Entropy of a three-state model with exclusions up to second neighbours on the square lattice

Each site of the infinite square lattice is in one of the states a, b, c. Nearest neighbours may not form the pairs bb or cc, and diagonal neighbours may not form the pair ab, in either order. All allowed configurations have weight 1. Bound κ = lim Z^(1/N), where Z sums these weights on a rectangle of N sites with free boundaries. The entropy per site is ln κ.

Bounds are rounded outwards (lower ones down, upper ones up). Gaps and percentages come from the printed numbers.

Let λₙ and μₙ be the growth factors of Z per row on an open strip and on a cylinder, with rows of n sites. Building Z column by column instead uses a matrix S that is symmetric, because the weights are mirror symmetric. Rayleigh's principle for S, with half of a strip as trial vector, gives κ^(n−m) ≥ λₙ/λₘ for odd m < n, and tr Sⁿ gives κⁿ ≤ μₙ for even n (Calkin–Wilf).

Each growth factor is the top eigenvalue of a transfer matrix T. Rows equivalent under spatial symmetry form one class. Entry (i, j) sums the weights of all rows of class j that can follow one of class i. Rows that are forbidden, or that nothing can follow, are left out.

Strip of 1, on a, b, c: T = [1 1 1; 1 0 1; 1 1 0] has the characteristic factor x² − 2x − 1, so λ₁ = 1 + √2 ≈ 2.4142.
Strip of 2, on aa, ab, ac, bc: T = [1 0 2 0; 0 1 1 1; 1 1 1 0; 0 1 0 1] has the characteristic factor x⁴ − 4x³ + 2x² + 4x − 1, so λ₂ ≈ 2.8478. Closing it changes nothing, so μ₂ = λ₂.
Strip of 3, on aaa, aab, aac, aba, abc, aca, bab, bac, bcb, cac, cbc: T = [1 0 2 0 0 1 0 0 0 1 0; 0 0 0 0 0 1 0 0 0 0 0; 1 0 1 0 0 1 0 0 0 0 0; 0 0 0 0 0 0 1 2 1 1 0; 0 0 0 0 0 0 1 1 1 0 0; 1 2 2 0 0 0 1 2 0 1 0; 0 0 0 1 2 1 0 0 0 0 1; 0 0 0 1 1 1 0 0 0 0 0; 0 0 0 1 2 0 0 0 0 0 1; 1 0 0 1 0 1 0 0 0 0 0; 0 0 0 0 0 0 1 0 1 0 0], so λ₃ ≈ 4.2890.
Cylinder of 3, on aaa, aac: T = [1 3; 1 2], so μ₃ = (3 + √13)/2 ≈ 3.3028.
Strip of 4, on aaaa, aaab, aaac, aaba, aabc, aaca, abab, abac, abcb, acab, acac, baac, babc, bcbc, caac, cabc: T = [1 0 2 0 0 2 0 0 0 0 2 0 0 0 1 0; 0 0 0 0 0 1 0 0 0 0 1 0 0 0 0 0; 1 0 1 0 0 2 0 0 0 0 1 0 0 0 0 0; 0 0 0 0 0 0 0 0 0 1 1 0 0 0 0 0; 0 0 0 0 0 0 0 0 0 1 0 0 0 0 0 0; 1 1 2 0 0 1 0 0 0 1 1 1 0 0 1 0; 0 0 0 0 0 0 1 1 1 1 1 0 1 1 0 1; 0 0 0 0 0 0 1 1 1 1 1 0 0 0 0 0; 0 0 0 0 0 0 1 1 1 0 0 0 1 1 0 1; 0 0 0 1 1 1 1 1 0 1 1 0 1 0 0 1; 1 1 1 1 0 1 1 1 0 1 1 0 0 0 0 0; 0 0 0 0 0 1 0 0 0 0 0 0 0 0 0 0; 0 0 0 0 0 0 1 0 1 1 0 0 1 1 0 0; 0 0 0 0 0 0 1 0 1 0 0 0 1 1 0 0; 1 0 0 0 0 2 0 0 0 0 0 0 0 0 0 0; 0 0 0 0 0 0 1 0 1 1 0 0 0 0 0 0] maps (44, 12, 30, 11, 5, 39, 27, 21, 16, 32, 40, 6, 16, 11, 19, 12) to (281, 79, 192, 72, 32, 252, 175, 136, 103, 203, 256, 39, 102, 70, 122, 75), so 75/12 ≤ λ₄ ≤ 79/12. Numerically, λ₄ ≈ 6.4175.
Cylinder of 4, on aaaa, aaab, aaac, abab, abac, abcb, acac, bcbc: T = [1 0 4 0 0 0 2 0; 0 0 0 0 0 0 1 0; 1 0 3 0 0 0 1 0; 0 0 0 1 2 2 1 1; 0 0 0 1 2 1 1 0; 0 0 0 1 1 2 0 1; 1 2 2 1 2 0 1 0; 0 0 0 1 0 2 0 1] maps (42, 7, 30, 28, 23, 17, 40, 13) to (242, 40, 172, 161, 131, 98, 230, 75), so 131/23 ≤ μ₄ ≤ 75/13. Numerically, μ₄ ≈ 5.7402.

Each eigenvalue lies between a Rayleigh quotient and the largest ratio (Tv)ᵢ/vᵢ of a positive vector (Collatz–Wielandt), and what follows uses those enclosures unrounded, or the exact values. The table takes the best m, and gives the least gap so far in ln κ over the entropy, Δ ≈ 0.414 per site.
n | m | κ ≥ | κ ≤ | gap/Δ | time
2 | 1 | 1.1795 | 1.6876 | 87% | <0.01 s
3 | 1 | 1.3328 | – | 57% | <0.01 s
4 | 3 | 1.4962 | 1.5479 | 8.2% | <0.01 s
5 | 3 | 1.5004 | – | 7.5% | <0.01 s
6 | 5 | 1.5054 | 1.5258 | 3.3% | <0.01 s
7 | 5 | 1.5062 | – | 3.1% | <0.01 s
8 | 7 | 1.5080 | 1.5188 | 1.7% | 0.05 s
9 | 7 | 1.5084 | – | 1.7% | 0.05 s
10 | 9 | 1.5095 | 1.5158 | 1.0% | 1 s
11 | 9 | 1.5097 | – | 0.97% | 1 s
12 | 11 | 1.5105 | 1.5144 | 0.62% | 15 s

Parity matters here: μ₃^(1/3) = 1.489 is below κ. The trial vector may also weight the states a, b, c along each side of the strip: (1, 0, 1) lifts √(λ₃/λ₁) from 1.3328 to 1.5033, and (3, 1, 3) lifts √(λ₅/λ₃) from 1.5004 to 1.5125.

Altogether 1.5125 ≤ κ ≤ 1.5144, so 0.4137 ≤ ln κ ≤ 0.4151. Averaging each interaction independently, like Pauling, gives κ ≈ 3 × (7/9)² × 49/81 = 1.0979, whose logarithm lies 77% of Δ below the lower bound.